Is there a bond in the 1sσ state of BH⁵⁺?

An electron in ℝ³ has H = −½Δ − 5/r_A − 1/r_B in atomic units, with A and B fixed R apart. In ξ = (r_A+r_B)/R and η = (r_B−r_A)/R, the level that becomes 1s in the united atom, 1sσ, has axial angular momentum m = 0, no node in ξ and no node in η. With its energy E(R), does W = E + 5/R have a well, or dip under its limit at infinite R?

Bounds are rounded outwards (lower ones down, upper ones up), with R²E rounded down and distances after "good to" up. The percentage and the limit on t come from the printed numbers, and are rounded down.

At large R, 1sσ becomes A's n = 1 parabolic state with n₁ = 0, n₂ = 0, at −25/2. There W ≈ −25/2 + 4/R (uncertified), which repels at long range through the charges 1 and 4 of the fragments.

With E = −2p²/R², 2r_Ar_B(H−E) is the sum of X = −∂(ξ²−1)∂ + p²(ξ²−1) − 6Rξ on ξ > 1 and Y = −∂(1−η²)∂ + p²(1−η²) − 4Rη on |η| < 1. X's lowest eigenvalue α and Y's lowest β grow with p and cancel at the level, so 1sσ lies above a trial energy exactly when α + β > 0 there. On Laguerre and Legendre series, X and Y are diagonal plus a sum of squares. Dropping the squares beyond a cut gives exact floors under α and β, and zeroing the coefficients beyond it gives ceilings. At R = 2.46, cuts at N Laguerre and L Legendre terms give:
N | L | W ≥ | W ≤ | above −25/2?
2 | 2 | −40.97 | −4.90 | undecided
2 | 4 | −23.36 | −9.30 | undecided
2 | 6 | −12.05 | −10.72 | yes
2 | 8 | −10.92 | −10.86 | yes
2 | 10 | −10.88 | −10.87 | yes

By the virial theorem the product RE falls as R grows, with slope −⟨−½Δ⟩. So a floor under E at R keeps W ≥ −25/2 inwards as far as (RE + 5)/(−25/2). From R = 4:
E(4) ≥ −12.76, so RW ≥ 4×(−12.76) + 5 = −46.04, good to 3.69.
E(3.69) ≥ −12.8, so RW ≥ 3.69×(−12.8) + 5 = −42.232, good to 3.38.
E(3.38) ≥ −12.8, so RW ≥ 3.38×(−12.8) + 5 = −38.264, good to 3.07.
E(3.07) ≥ −12.9, so RW ≥ 3.07×(−12.9) + 5 = −34.603, good to 2.77.
E(2.77) ≥ −12.9, so RW ≥ 2.77×(−12.9) + 5 = −30.733, good to 2.46.
E(2.46) ≥ −13, so RW ≥ 2.46×(−13) + 5 = −26.98, good to 2.16.
E(2.16) ≥ −13, so RW ≥ 2.16×(−13) + 5 = −23.08, good to 1.85.
E(1.85) ≥ −13.1, so RW ≥ 1.85×(−13.1) + 5 = −19.235, good to 1.54.
E(1.54) ≥ −13.2, so RW ≥ 1.54×(−13.2) + 5 = −15.328, good to 1.23.
E(1.23) ≥ −13.4, so RW ≥ 1.23×(−13.4) + 5 = −11.482, good to 0.92.
E(0.92) ≥ −13.6, so RW ≥ 0.92×(−13.6) + 5 = −7.512, good to 0.61.
E(0.61) ≥ −14.2, so RW ≥ 0.61×(−14.2) + 5 = −3.662, good to 0.3.
E(0.3) ≥ −15.6, so RW ≥ 0.3×(−15.6) + 5 = 0.32, which isn't negative.
These 13 steps (0.2 s) prove W ≥ −25/2 for all R ≤ 4. They exclude neither a well above −25/2 nor one beyond 4. The 4/R alone would allow steps of 4/(25/2) ≈ 0.32; the first is 0.31, and the shortest but the last 0.3.

As the lowest level of its symmetry, 1sσ also has a concave R²E, since in lengths scaled by R it is the minimum of expectation values that are linear in R. So its chords are floors, and 6 of them (with coefficients shown rounded) do the same work:
0 to 0.2: R²E from 0 to −0.654, so W ≥ 1.73/R ≥ 8.650
0.2 to 0.5: R²E from −0.654 to −3.63, so W ≥ 1.33/R² − 4.92/R ≥ −4.520
0.5 to 1: R²E from −3.63 to −13.51, so W ≥ 6.25/R² − 14.76/R ≥ −8.715
1 to 2: R²E from −13.51 to −52.01, so W ≥ 24.99/R² − 33.5/R ≥ −11.227
2 to 3: R²E from −52.01 to −115.51, so W ≥ 74.99/R² − 58.5/R ≥ −11.410
3 to 4: R²E from −115.51 to −204.01, so W ≥ 149.99/R² − 83.5/R ≥ −11.622

At R = 2.46, E ≤ −12.906 lies at least 0.406 under −25/2, which is at least 19.9% of the repulsion 5/2.46. Multiplying both charges by t and dividing R by t multiplies E by t² and the repulsion by t³, so 1sσ would dip under its limit for t < 0.199.